Electrons at fillings 1/6, 3/10 and 3/7 of the n = 2 Landau level, in a square quantum well

Spin-polarized electrons on the infinite plane are confined to the n = 2 Landau level, with ν particles per flux quantum. Lengths are in magnetic lengths ℓ, and energies in e²/ℓ. The heights z and z′ are averaged over the lowest subband of a well of width 6, with density ∝ sin²(πz/6). The pair potential is v(r) = ⟨1/√(r² + (z − z′)²)⟩, with transform v̂(k) = (2π/k)⟨exp(−k|z − z′|)⟩. The level's form factor is F = 1 − x + (1/8)x², with x = k². We bound ε, the least interaction energy per particle less the uniform mean field, in this projected model.

Bounds are rounded outwards: lower ones and their terms down, and upper ones (the trial states' energies) up. Gaps and percentages come from the printed numbers.

The guiding centres Rⱼ have a structure factor s = ⟨|Σⱼ exp(ik·Rⱼ)|²⟩/N ≥ 0, averaged over angles and without the mean density's peak. Write x = k² and [f] = ∫s f exp(−x/2) dx. A particle has on average aₘ = 2ν − 2(−1)ᵐ + [Lₘ] ≥ 0 partners of relative angular momentum m, with Laguerre's Lₘ(x). The statistics make aₘ = 0 for even m. With U = (1 − x + (1/8)x²)² v̂/(4π), ε = ε₀ + [U]/2, where ε₀ = −½∫U exp(−x/2) dx = −0.2148992, rounded down. Since s ≥ 0, any W ≤ U has [W] ≤ [U]. A certificate is a W whose moment the constraints bound from below. Interval arithmetic proves each inequality for all x > 0.

Those are the pair constraints. For three-fermion operators O, ⟨O†O + OO†⟩ ≥ 0 gives matrix conditions on the same unknowns. T2 is for a pair with odd m and a hole with angular momentum j about it, up to some m + j. Its diagonal is aₘ/4 + [ψ] ≥ 1, where ψ = 2(i!/(i + l)!) xˡ Lᵢ⁽ˡ⁾(x)² exp(−x/2), i = min(m, j) and l = |m − j|. T1 is for three particles, up to some total angular momentum, and starts with 3a₁ + a₃ ≥ 16 − 16/(3ν).

ν = 1/6. Use T2 for m = 3 and j = 5, with ψ = (1/10)x²(10 − 10x + (5/2)x² − (1/6)x³)² exp(−x/2).
W = 0.02855L₀ + 0.00415L₁ + 0.013L₂ + 0.0113675L₃ + 0.01645L₄ + 0.008L₅ + 0.00326L₆ + 0.00094L₇ + 0.00159ψ = 0.0857175 − 0.1961925x + 0.2944425x²/2 − 0.2552675x³/6 + 0.13825x⁴/24 − 0.0473x⁵/120 + 0.00984x⁶/720 − 0.00094x⁷/5040 + 0.00159ψ ≤ U

x | 0.5 | 1.2 | 2 | 4.3 | 7.4 | 10 | 15
U | 0.09850 | 0.00007 | 0.02725 | 0.05286 | 0.00640 | 0.2961 | 3.249
W | 0.02043 | −0.00001 | 0.02268 | 0.05285 | 0.00629 | 0.2952 | 3.173

So [W] = 0.075195 − 0.171435ν + 0.00415a₁ + 0.01097a₃ + 0.008a₅ + 0.00094a₇ + 0.00159(a₃/4 + [ψ] − 1), and ε ≥ −0.21490 + 0.02331 = −0.19159.

ν = 3/10. Use T2 for m = 3 and j = 2, with ψ = (2/3)x(3 − 3x + (1/2)x²)² exp(−x/2). The optimum with pair constraints alone violates it, with a₃/4 + [ψ] = 0.788.
W = 0.01789L₀ + 0.00545L₂ + 0.008895L₃ + 0.0126L₄ + 0.00313L₅ + 0.01054ψ = 0.047965 − 0.103635x + 0.139035x²/2 − 0.090595x³/6 + 0.02825x⁴/24 − 0.00313x⁵/120 + 0.01054ψ ≤ U

x | 0.5 | 1.2 | 2 | 4.2 | 7.2 | 10 | 15
U | 0.09850 | 0.00007 | 0.02725 | 0.05473 | 0.00260 | 0.2961 | 3.249
W | 0.01894 | 0.00006 | 0.02114 | 0.05470 | 0.00250 | 0.2772 | 3.248

So [W] = 0.05837 − 0.09593ν + 0.00626a₃ + 0.00313a₅ + 0.01054(a₃/4 + [ψ] − 1), and ε ≥ −0.21490 + 0.01479 = −0.20011.

ν = 3/7. Use T2 for m = 1 and j = 1, with ψ = 2(1 − x)² exp(−x/2). The optimum with pair constraints alone violates it, with a₁/4 + [ψ] = 0.753.
W = 0.0072L₀ + 0.0046L₁ + 0.0035L₂ + 0.0077L₄ + 0.0019L₅ + 0.0184ψ = 0.0249 − 0.0519x + 0.0687x²/2 − 0.0498x³/6 + 0.0172x⁴/24 − 0.0019x⁵/120 + 0.0184ψ ≤ U

x | 0.5 | 1.2 | 2 | 4 | 5.7 | 10 | 14.8
U | 0.09850 | 0.00007 | 0.02725 | 0.05786 | 0.01691 | 0.2961 | 3.043
W | 0.01371 | −4×10⁻⁶ | 0.01660 | 0.04778 | 0.01627 | 0.2443 | 3.020

So [W] = 0.0422 − 0.0498ν + 0.0019a₅ + 0.0184(a₁/4 + [ψ] − 1), and ε ≥ −0.21490 + 0.01042 = −0.20448.

Upper bounds come from Hartree–Fock states. Uniform occupation gives νε₀, and each density wave adds its direct energy less its exchange.

State | ν = 1/6 | ν = 3/10 | ν = 3/7
uniform occupation | −0.0358 | −0.0644 | −0.0920
stripes | −0.1591 (period 6.6) | −0.1773 (period 6.2) | −0.1873 (period 6.2)
triangular Wigner crystal | −0.1798 | −0.1775 | −0.1815
triangular crystal of 2-particle bubbles | −0.1620 | −0.1868 | −0.1878
triangular crystal of 3-particle bubbles | −0.1213 | −0.1783 | −0.1905
triangular crystal of 4-particle bubbles | – | −0.1589 | −0.1859

Optimized lower bounds follow, first from the pair constraints up to a given m, and last with one group of them left out.

Constraints | ν = 1/6 | ν = 3/10 | ν = 3/7 | Time
s ≥ 0 alone | −0.2149 | −0.2149 | −0.2149 | –
m ≤ 1 | −0.2149 | −0.2149 | −0.2149 | 0.1 s
m ≤ 3 | −0.2149 | −0.2149 | −0.2149 | 0.1 s
m ≤ 5 | −0.1958 | −0.2019 | −0.2061 | 0.1 s
m ≤ 7 | −0.1919 | −0.2004 | −0.2061 | 0.09 s
m ≤ 11 | −0.1913 | −0.2003 | −0.2060 | 0.2 s
m ≤ 15 | −0.1912 | −0.2002 | −0.2060 | 0.1 s
m ≤ 19 | −0.1911 | −0.2002 | −0.2060 | 0.2 s
pairs and T1 to 15 | −0.1911 | −0.2002 | −0.2030 | 0.3 s
pairs and T2 to 4 | −0.1911 | −0.2000 | −0.2038 | 0.2 s
pairs and T2 to 10 | −0.1910 | −0.1988 | −0.2022 | 0.4 s
pairs and T1 to 15 and T2 to 16 | −0.1907 | −0.1980 | −0.2011 | 1.4 s
m ≤ 19 without the statistics' zeros | −0.1912 | −0.2003 | −0.2060 | –
m ≤ 19 without aₘ ≥ 0 | −0.2024 | −0.2044 | −0.2063 | –

With gaps relative to the best trial state's gain over uniform occupation:
At ν = 1/6, −0.1907 ≤ ε ≤ −0.1798 (7.6%); T1 and T2 close 3.5% of the gap that pairs leave.
At ν = 3/10, −0.1980 ≤ ε ≤ −0.1868 (9.2%); T1 and T2 close 16% of the gap that pairs leave.
At ν = 3/7, −0.2011 ≤ ε ≤ −0.1905 (11%); T1 and T2 close 32% of the gap that pairs leave.

The first amplitudes at the relaxations' optima are uncertified, and 0 means under 0.0005.

m | 1 | 3 | 5 | 7
pseudopotential Vₘ | 0.306 | 0.264 | 0.225 | 0.190
ν = 1/6: aₘ with pair constraints | 0 | 0 | 0 | 0
with T1 and T2 | 0 | 0 | 0 | 0
in the best trial state | 0.003 | 0.05 | 0.29 | 0.81
ν = 3/10: aₘ with pair constraints | 1.05 | 0 | 0 | 0.39
with T1 and T2 | 1.05 | 0 | 0.09 | 2.13
in the best trial state | 1.02 | 0.20 | 0.74 | 1.33
ν = 3/7: aₘ with pair constraints | 1.91 | 0.14 | 0 | 4.99
with T1 and T2 | 1.59 | 0.71 | 0.85 | 2.45
in the best trial state | 1.57 | 1.04 | 1.22 | 1.71